Frustrating spins 1/2 on an 8-site fragment of the face-centred cubic lattice

All 8 sites have spin s = 1/2. H = Σ J Sᵢ·Sⱼ over 15 bonds:
J = 1 on 1–4, 1–6, 2–4, 2–5, 2–6, 2–7, 2–8, 3–5, 3–7
J = x on 4–6, 4–8, 5–7, 5–8, 6–8, 7–8
As x rises from 0, bound the first point x* at which the ground state's total spin changes.

Bounds are rounded outwards (lower ones down, upper ones up), and the intercepts and slopes of the states' lines are rounded up. Percentages come from the printed bounds.

Write H = A + xB. For x ≤ 0, Lieb–Mattis applies to the sublattices {1,2,3} and {4…8}, of spins 3×1/2 = 3/2 and 5×1/2 = 5/2, so S = 1. Let E be the lowest energy with S = 1, and F that of the other 4 sectors. Certified diagonalization (<0.1 s) gives, at x = 0:
S | multiplets | energy ≥ | slope ⟨B⟩ ≤
0 | 14 | −3.132 | −0.913
1 | 28 | −3.598 | 1.298
2 | 20 | −2.368 | 1.376
3 | 7 | −0.875 | 1.492
4 | 1 | 2.249 | 1.501

Split B into solvable pieces, with S(…) summing spins:
  0.5 S(4,6,8)² ≥ 0.5×(1/2)×(3/2) = 0.375; likewise S(5,7,8)²
Subtract the squares' s(s+1) terms, 3×0.75 = 2.25. So B ≥ 2×0.375 − 2.25 = −1.5. By Weyl, F ≥ −3.132 − 1.5x while E's state at x = 0 gives E ≤ −3.597 + 1.298x, so x* ≥ 0.465/2.798 ≥ 0.166.

E and F are concave, so they lie above their chords and below their states' lines ⟨A⟩ + x⟨B⟩. The spin holds while one of E's lines is under F's chords, and has changed once one of F's lines is under E's chords. A coarse scan first finds the spin changed at x = 0.5, so start there.
x = 0.5: E ≥ −3.073 with line −3.309 + 0.473x, and F ≥ −3.593 (S = 0) with line −3.127 − 0.931x.
  −3.597 + 1.298x minus F's chord is −0.465 at 0 and 0.645 at 0.5, so x* ≥ 0.5×0.465/1.11 ≥ 0.209.
  −3.127 − 0.931x minus E's chord is 0.471 at 0 and −0.5195 at 0.5, so x* ≤ 0.5×0.471/0.9905 ≤ 0.238.
x = 0.22: E ≥ −3.325 with line −3.5802 + 1.1604x, and F ≥ −3.3335 (S = 0) with line −3.1305 − 0.922x.
  −3.5802 + 1.1604x minus F's chord is −0.4482 at 0 and 0.008588 at 0.22, so x* ≥ 0.22×0.4482/0.456788 ≥ 0.2158.
  −3.1305 − 0.922x minus E's chord is 0.4675 at 0 and −0.00834 at 0.22, so x* ≤ 0.22×0.4675/0.47584 ≤ 0.2162.

So 0.2158 ≤ x* ≤ 0.2162. The width is 0.19% of the lower end, and Weyl's bound reached 77% of that end. To first order in x, S = 0 would cross at (−3.132 + 3.598)/(1.298 + 0.913) ≈ 0.211. Classical spins start to cant near 0.200. Further diagonalization finds a ground state with S = 0 at x = 0.217, 0.5, 1, 1.5, 2 and 3; S = 0 or 1 (tied to rounding) at x = 5 and 10.